Replacing the long-range repulsion in a C₁₂H₁₂ hydrocarbon with one square by a short-range lower bound

The molecule is C₁₂H₁₂, with the SMILES C=CC=CC(=C)C1=C(C=C)C=C1. Its 12 carbons, numbered in that order, have one π orbital each, and the 12 bonds are 1–2–3–4–5–6, 7–8–9–10, 11–12, 5–7, 7–12 and 8–11. The Hamiltonian is H = −Σ tᵢⱼhᵢⱼ + U Σ nᵢ↑nᵢ↓ + Σ Vᵢⱼ(nᵢ − 1)(nⱼ − 1), where hᵢⱼ = Σσ (c†ᵢσ cⱼσ + h.c.) hops along a bond. The hopping tᵢⱼ is 2.6 eV on 1–2, 3–4, 5–6 and 9–10, 2.2 eV on 2–3, 4–5, 5–7 and 8–9, and 2.4 eV on the other bonds, with U = 11.26 eV. The geometry is idealized as flat, with bonds of 1.4 Å, regular rings, radial bonds from the rings and 120° angles in the chains; 1–2–3–4, 2–3–4–5, 3–4–5–7, 4–5–7–8 and 7–8–9–10 are trans. The last sum has each pair of atoms once. At r Å apart, Vᵢⱼ is Ohno's form U/√(1 + (Ur/14.4)²) rounded to 0.01 eV, which at the shortest distances gives 7.59 eV at 1.40 Å, 6.11 eV at 1.98 Å and 5.25 eV at 2.425 Å.

E₀ is the lowest energy of this finite Pariser–Parr–Pople model with 12 π electrons. How much of the repulsion can a short-range model keep, while staying below it as an operator?

Bounds are rounded outwards (lower ones down, upper ones up), and the uniform repulsion W is rounded down. Errors come from the printed numbers.

Up to one-body terms the repulsion is ½Σᵢⱼ Vᵢⱼnᵢnⱼ, with Vᵢᵢ = U. Some of its rows are:
atom 1: 11.26, 7.59, 5.25, 3.67, 2.87, 2.77, 2.31, 1.91, 1.74, 1.49, 1.79, 2.10
atom 2: 7.59, 11.26, 7.59, 5.25, 3.67, 3.28, 2.87, 2.27, 2.00, 1.68, 2.13, 2.60
atom 3: 5.25, 7.59, 11.26, 7.59, 5.25, 4.68, 3.67, 2.79, 2.44, 1.98, 2.50, 3.08
atom 4: 3.67, 5.25, 7.59, 11.26, 7.59, 5.25, 5.25, 3.60, 2.93, 2.32, 3.24, 4.30
atom 5: 2.87, 3.67, 5.25, 7.59, 11.26, 7.59, 7.59, 4.99, 3.98, 2.93, 3.98, 4.99
atom 6: 2.77, 3.28, 4.68, 5.25, 7.59, 11.26, 5.25, 4.30, 4.06, 2.96, 3.24, 3.60

Put xᵢ = nᵢ − 1, so that Σxᵢ = 0; all eigenvalues below are on such neutral vectors. If V − W is positive semidefinite on them, dropping ½x·(V − W)x can only lower the energy. This is Onsager's argument, and it leaves the repulsion W and a one-body potential. The simpler model's ground state, tried in the full H, also gives an upper bound. A uniform on-site W can be as large as V's least eigenvalue, 1.678 eV, whose charge pattern is (0.01, −0.02, 0.09, −0.21, 0.44, −0.14, −0.54, 0.47, −0.22, 0.09, −0.27, 0.30). With W = 1.67 eV, the dropped term's mean in H's numerical ground state is spread over V's eigenvectors as follows.

eigenvalue v | ⟨x²⟩ along it | ½(v − 1.67)⟨x²⟩
1.678 | 0.5507 | 0.002
2.181 | 0.6347 | 0.162
2.651 | 0.5740 | 0.282
3.125 | 0.5182 | 0.377
3.746 | 0.4867 | 0.505
4.898 | 0.3844 | 0.620
5.087 | 0.3528 | 0.603
6.765 | 0.1972 | 0.502
10.851 | 0.1030 | 0.473
13.434 | 0.0895 | 0.526
22.301 | 0.0258 | 0.266

A small semidefinite program then chooses, for each of three ranges, a W that is positive semidefinite on neutral vectors and makes that mean nearly least, and V − W ⪰ 0 is checked exactly after rounding. The longest-ranged W is not shown. The table has each entry where some W isn't 0.

atom or pair | V | W on-site | W up to one bond
1 | 11.26 | 5.26 | 5.69
2 | 11.26 | 1.09 | 5.04
3 | 11.26 | 1.98 | 3.32
4 | 11.26 | 2.87 | 3.13
5 | 11.26 | −0.01 | 4.67
6 | 11.26 | 4.79 | 5.90
7 | 11.26 | 1.95 | 2.35
8 | 11.26 | 0.65 | 3.72
9 | 11.26 | 1.85 | 4.65
10 | 11.26 | 4.41 | 5.72
11 | 11.26 | 2.25 | 5.72
12 | 11.26 | 2.06 | 4.68
1–2 | 7.59 | 0 | 2.05
2–3 | 7.59 | 0 | 1.13
3–4 | 7.59 | 0 | 0.31
4–5 | 7.59 | 0 | 1.28
5–6 | 7.59 | 0 | 1.92
5–7 | 7.59 | 0 | 1.06
7–8 | 7.59 | 0 | 0.46
7–12 | 7.59 | 0 | 0.30
8–9 | 7.59 | 0 | 1.33
8–11 | 7.59 | 0 | 1.34
9–10 | 7.59 | 0 | 1.80
11–12 | 7.59 | 0 | 2.08

Each interacting model's energy is certified by Barta's inequality in Lieb's cone of spin-reflection-positive states, in about 16 s. The best determinant found, which breaks spin symmetry with |n↑ − n↓| up to 0.60, gives −23.370 eV, which is 1.553 eV above the last row's upper bound. Errors are measured from that bound, as shares of this correlation energy.

W | largest eigenvalue of V − W | dropped term's mean in H's state | Σ⟨nᵢ↑nᵢ↓⟩ in the simpler model | E₀ ≥ | E₀ ≤ | lower bound's error
none (Hartree) | 22.30 | 7.590 | degenerate | −34.497 | – | 616%
uniform on-site | 20.63 | 4.318 | 2.47 | −30.075 | −23.814 | 332%
on-site | 20.00 | 2.940 | 2.29 | −28.475 | −24.076 | 229%
up to one bond | 15.55 | 1.263 | 2.12 | −26.346 | −24.718 | 92%
up to two bonds | 9.58 | 0.633 | 2.03 | −25.592 | −24.883 | 43%
all of V | 0.00 | 0.000 | 1.96 | −24.924 | −24.923 | –

Cutting V off in the fluctuations x, while keeping the one-body potential, isn't safe. Taking U alone or U and the bonds' Vᵢⱼ as W leaves least eigenvalues of −9.58 and −10.52 eV in V − W, and gives energies of about −14.796 and −35.718 eV, the first of which is above E₀.